A sum of squares for three coupled anharmonic coordinates

(a) A particle in three dimensions has H = −∇² + V with V = 4x⁴ + x²y²/4 + x²z² + 4y⁴ + 2z⁴ (ħ²/2m = 1). E₀ is its lowest energy. Enclose E₀ between a sum of squares and a Gaussian.
(b) As in (a), with V = 4x⁴ + 2x²y² + x²z² + 4y⁴ + 2z⁴.

Bounds are rounded outwards (lower ones down, upper ones up). Gaps and percentages come from the rounded numbers as printed.

(a) For any real vector field W, H = ΣAᵢ†Aᵢ + U with Aᵢ = ∂ᵢ + Wᵢ and U = V + div W − |W|². So E₀ ≥ min U.

W = (3x/2, 3y/2, 3z/2) has div W = 9/2 and |W|² = 9x²/4 + 9y²/4 + 9z²/4, so
  U = 4x⁴ + x²y²/4 + x²z² + 4y⁴ + 2z⁴ − 9x²/4 − 9y²/4 − 9z²/4 + 9/2
    = 4(x² + y²/32 − 9/32)² + (1023/256)(y² − 3/11)² + 2(z² − 9/16)² + x²z² + 4581/1408
and E₀ ≥ 4581/1408 > 3.25.

W = (2x, 3y/2, 3z/2) has div W = 5 and |W|² = 4x² + 9y²/4 + 9z²/4, so
  U = 4x⁴ + x²y²/4 + x²z² + 4y⁴ + 2z⁴ − 4x² − 9y²/4 − 9z²/4 + 5
    = 4(x² + z²/8 − 1/2)² + 4(y² − 9/32)² + (31/16)(z² − 14/31)² + x²y²/4 + 26097/7936
and E₀ ≥ 26097/7936 > 3.28.

Upper bound. Let ψ² be Gaussian with variances (α, β, δ) and mean 0, so that its kinetic energy is 1/(4α) + 1/(4β) + 1/(4δ). Here ⟨V⟩ = 12α² + αβ/4 + αδ + 12β² + 6δ². With α = 1/5, β = 1/5 and δ = 3/10, E₀ ≤ (5/4 + 5/4 + 5/6) + (12/25 + 1/100 + 3/50 + 12/25 + 27/50) = 1471/300 < 4.91.

So 3.28 ≤ E₀ ≤ 4.91, a gap of 34% of the zero-point energy. Numerically (uncertified) E₀ ≈ 4.778. On the same scale the lower bounds 3.25 and 3.28 miss it by 32% and 31%, and the upper by 2.8%.

(b) W = (3x/2, 3y/2, 3z/2) has div W = 9/2 and |W|² = 9x²/4 + 9y²/4 + 9z²/4, so
  U = 4x⁴ + 2x²y² + x²z² + 4y⁴ + 2z⁴ − 9x²/4 − 9y²/4 − 9z²/4 + 9/2
    = 4(x² + y²/8 + z²/8 − 9/32)² + (63/16)(y² − z²/63 − 1/4)² + (122/63)(z² − 63/122)² + x²y² + 3339/976
and E₀ ≥ 3339/976 > 3.42.

W = (2x, 2y, 3z/2) has div W = 11/2 and |W|² = 4x² + 4y² + 9z²/4, so
  U = 4x⁴ + 2x²y² + x²z² + 4y⁴ + 2z⁴ − 4x² − 4y² − 9z²/4 + 11/2
    = 4(x² + y²/4 + z²/8 − 1/2)² + (15/4)(y² − z²/30 − 2/5)² + (29/15)(z² − 111/232)² + 6417/1856
and E₀ ≥ 6417/1856 > 3.45.

Upper bound. Here ⟨V⟩ = 12α² + 2αβ + αδ + 12β² + 6δ². With α = 1/5, β = 1/5 and δ = 3/10, E₀ ≤ (5/4 + 5/4 + 5/6) + (12/25 + 2/25 + 3/50 + 12/25 + 27/50) = 373/75 < 4.98.

So 3.45 ≤ E₀ ≤ 4.98, a gap of 31% of the zero-point energy. Numerically (uncertified) E₀ ≈ 4.863. On the same scale the lower bounds 3.42 and 3.45 miss it by 30% and 29%, and the upper by 2.4%.